⁸⁵Mo in the p1/2–g9/2 shell model with a quadrupole force

⁸⁵Mo is modelled as four protons and five neutrons outside an inert ⁷⁶Sr core, in the finite basis of the orbits 1p1/2 and 0g9/2 at ε = 0 and 0.9 MeV. They interact only through the force −0.05 MeV·(r₁r₂/b²)² P₂(cos θ₁₂) between distinct nucleons, for oscillator orbitals of length b. Bound the ground-state energy E, the lowest of 23,436 levels.

After allowing for any numerical error, bounds are rounded outwards (lower ones down, upper ones up). Gaps come from the printed numbers.

Diagonal elements of the interaction V, in MeV:
p1/2–p1/2, J = 0, 1: 0, 0
p1/2–g9/2, J = 4, 5: 0, 0 (T = 0) and 0, 0 (T = 1)
g9/2–g9/2, J = 0…9: −0.367, −0.322, −0.239, −0.128, −0.006, 0.106, 0.178, 0.178, 0.067, −0.200
Between J = 0 pairs in p1/2, g9/2, V ≈ [0, 0; 0, −0.367].

Average over all determinants of protons (p1/2)² (g9/2)², neutrons (p1/2)² (g9/2)³. Pair counts times means of the unrounded V, isospin 0 then 1, are 3.3·(−0.033) + 6.7·0.041 for g9/2–g9/2, with a mean of 0 for the other 26 pairs. With Σε = 4.5, this centroid gives E ≤ 4.67.

H is the sum over 36 pairs of V + (ε₁ + ε₂)/8, whose lowest eigenvalues, with their (J, T), are at least −0.142 (0⁺, 1), −0.098 (1⁺, 0), −0.014 (2⁺, 1) and −0.001 (0⁺, 1). So E ≥ 36·(−0.142) ≥ −5.12. By Sasaki's bound one pair state holds at most (9 − 1)/2 = 4 pairs, so filling the multiplets gives E ≥ 12·(−0.142) + 12·(−0.098) + 12·(−0.014) ≥ −3.05.

Minimizing ⟨H⟩ over two-body density matrices that obey necessary conditions gives a lower bound. Coupled to good angular momentum, the matrix has 18 entries, with ⟨T²⟩ ≥ 3/4. D, Q and G require ⟨O†O⟩ ≥ 0 for O = aa, a†a† and a†a, and T1 and T2 require ⟨O†O + OO†⟩ ≥ 0 for a†a†a† and a†a†a, in blocks labelled by the rank, parity and isospin of O. Where a row's optimum clearly violates a block not yet imposed, one is named.
conditions | blocks, largest size | E ≥ | gap | violated eigenvalue | time
D | 14, 2 | −5.11 | 459% | G(1⁺, 0): −3.1 | 10 ms
DQ | 28, 2 | −5.11 | 459% | G(1⁺, 0): −3.1 | 20 ms
DG | 38, 2 | 2.41 | 29% | Q(1⁺, 0): −0.033 | 20 ms
DQG | 52, 2 | 2.41 | 29% | T2(15/2⁺, 1/2): −0.10 | 30 ms
+T1 | 93, 5 | 2.42 | 29% | T2(15/2⁺, 1/2): −0.10 | 60 ms
+T2 | 140, 16 | 2.65 | 15% | – | 0.1 s
From above, Hartree–Fock (90 ms) gives 3.16 and diagonalization in the better parity sector (11,700 states, 0.6 s) gives 2.92. So 2.65 ≤ E ≤ 2.92 MeV, with the lower bound from the +T2 row, whose own certificate isn't printed. Gaps to that upper bound are shares of 1.75 MeV, the trial state's gain below the centroid.

In the trial state, the DQG certificate's squares make up its gap of 0.51 MeV (G 70%, D 30%). Of its 24 G blocks, these matter most. Listed, from unrounded values, are the lowest eigenvalue at the DQ optimum, the MeV lost if the block is dropped, its squares' value in the trial state, and the main transitions in its leading square.
block | eigenvalue | loss | value | transitions
(1⁺, 0) | −3.15 | 0.45 | 0.06 | 100% g9/2→g9/2
(3⁺, 0) | −3.15 | 0.21 | 0.13 | 100% g9/2→g9/2
(1⁺, 1) | −0.75 | 0.17 | 0.14 | 100% g9/2→g9/2
(0⁺, 1) | 0.00 | 0.085 | 0.02 | 62% g9/2→g9/2, 38% p1/2→p1/2

The orbits' occupations (uncertified), and the number of pairs in the fullest J = 0 isotriplet, with I the total spin:
optimum | p1/2 | g9/2 | pairs | ⟨I²⟩
DQ | <0.001 | 9.00 | 36.00 | −1559.3
DQG | 3.90 | 5.10 | 2.90 | 0.0
+T1 | 3.88 | 5.12 | 2.83 | 0.1
+T2 | 3.99 | 5.01 | 2.99 | 0.007
Hartree–Fock | 4.00 | 5.00 | 3.00 | 32.6
diagonalization | 4.00 | 5.00 | 3.00 | 15.8
The +T2 optimum is still no state, as an odd number of nucleons has ⟨I²⟩ ≥ 3/4.

Neighbouring nuclei, with the same H, have these two lower bounds and upper bound:
nucleus | DQG | +T2, proton number fixed exactly | E ≤
⁸³Mo | 1.76 | 1.86 | 1.96
⁸⁴Mo | 1.97 | 2.06 | 2.11
⁸⁵Mo | 2.41 | 2.74 | 2.92
⁸⁶Mo | 2.97 | 3.52 | 3.61
⁸⁷Mo | 3.58 | 4.61 | 4.90
For ⁸⁵Mo itself, fixing the proton number sharpens the result to E ≥ 2.74 MeV. Removing a neutron from ⁸⁵Mo changes E by −0.86 to −0.63 MeV. E(⁸⁴Mo) + E(⁸⁶Mo) − 2E(⁸⁵Mo) is between −0.26 and 0.24, which leaves its sign open.